A bulk donor with Rashba coupling

In effective atomic units, H = ½p² + (σ_xp_y − σ_yp_x) − 1/r, with Pauli matrices σ. Enclose E, the second level with J_z = L_z + σ_z/2 = 1/2 and even parity in z, in the 3D continuum.

Bounds are rounded outwards (lower ones down, upper ones up). Gaps and percentages come from the printed numbers.

Without the attraction, H₀ has the lowest band ½p² − √(p_y² + p_x²). Its minimum is at |p| = 1, where the energy is E₀ = −1²/2 = −0.5.

Giving 0.165p² to the attraction puts its second level in this sector, n = 2, at −0.125/0.33. Then the band of H₀ − 0.165p² starts at −1²/1.34 = −50/67. Together, E ≥ −1.1251.

To prove E ≥ ε, show that H − ε has at most one negative eigenvalue. For a share t of the kinetic energy, write H − ε = [t(p² + λ²)/2 − 1/r] + W. The bracket is diagonal in the Sturmians, which are Coulomb functions with the common exponent λ and ⟨1/r⟩ = 1. Its entries are tλn − 1, with n = radial nodes + ℓ + 1, so only the first few are negative. If W ≥ 0, then W ≥ WP(PWP)⁻¹PW for any projector P (Aronszajn), and with P on a few Sturmians that leaves a finite matrix.

Now P takes all Sturmians with n ≤ N. The upper bound is Rayleigh–Ritz's in the same shells, with its own λ, and both are checked in interval arithmetic.
N | functions | λ | t | lower | upper | gap/binding | seconds, given λ
2 | 3 | 1.4 | 0.27 | −0.98 | −0.12 | 4.4 | 0.007
3 | 6 | 1.3 | 0.23 | −0.87 | −0.50 | 1.9 | 0.008
5 | 15 | 1.3 | 0.17 | −0.755 | −0.649 | 0.54 | 0.008
7 | 28 | 1.3 | 0.146 | −0.711 | −0.6847 | 0.14 | 0.01
10 | 55 | 1.3 | 0.137 | −0.6958 | −0.69372 | 0.011 | 0.02
14 | 105 | 1.3 | 0.136 | −0.694617 | −0.694566 | 2.6e-4 | 0.03
20 | 210 | 1.3 | 0.136 | −0.69459105 | −0.69459091 | 7.2e-7 | 0.07
The binding energy obeys 0.19459091 ≤ E₀ − E ≤ 0.19459105, and relative gaps use its lower end. The earlier lower bound falls short of the best upper one by 221% (shared kinetic energy).

Keeping only the lowest angular momenta, at N = 14 and the same λ, with t searched afresh:
max ℓ | its weight in ψ at N = 20 (uncertified) | lower | upper
0 | 0.3414 | −0.95 | −0.12
1 | 0.3922 | −0.85 | −0.58
2 | 0.1422 | −0.778 | −0.648
3 | 0.0762 | −0.737 | −0.678
4 | 0.0281 | −0.715 | −0.6878

The best Ritz function's moments (uncertified) are ⟨1/r⟩ ≈ 0.355, ⟨r⟩ ≈ 3.70, ⟨σ_xp_y − σ_yp_x⟩ ≈ −1.03 and ⟨σ_z⟩ ≈ 0.0339.

Other levels, bounded the same way:
sector | level | lower | upper | level − E ≥ | ≤
J_z = 3/2, even in z | 1 | −0.85307 | −0.85306 | −0.15848 | −0.15846
J_z = 5/2, even in z | 1 | −0.74157 | −0.74156 | −0.04698 | −0.04696
J_z = 1/2, odd in z | 1 | −0.69461 | −0.69458 | −0.00002 | 0.00002
J_z = 1/2, even in z | 1 | −1.22329 | −1.22324 | −0.52870 | −0.52864

Varying a factor on the coupling:
factor | E₀ | binding at least | at most
0.3 | −0.045 | 0.14984 | 0.14986
0.7 | −0.245 | 0.18140 | 0.18141
1 | −0.5 | 0.19459 | 0.19460
1.4 | −0.98 | 0.20465 | 0.20466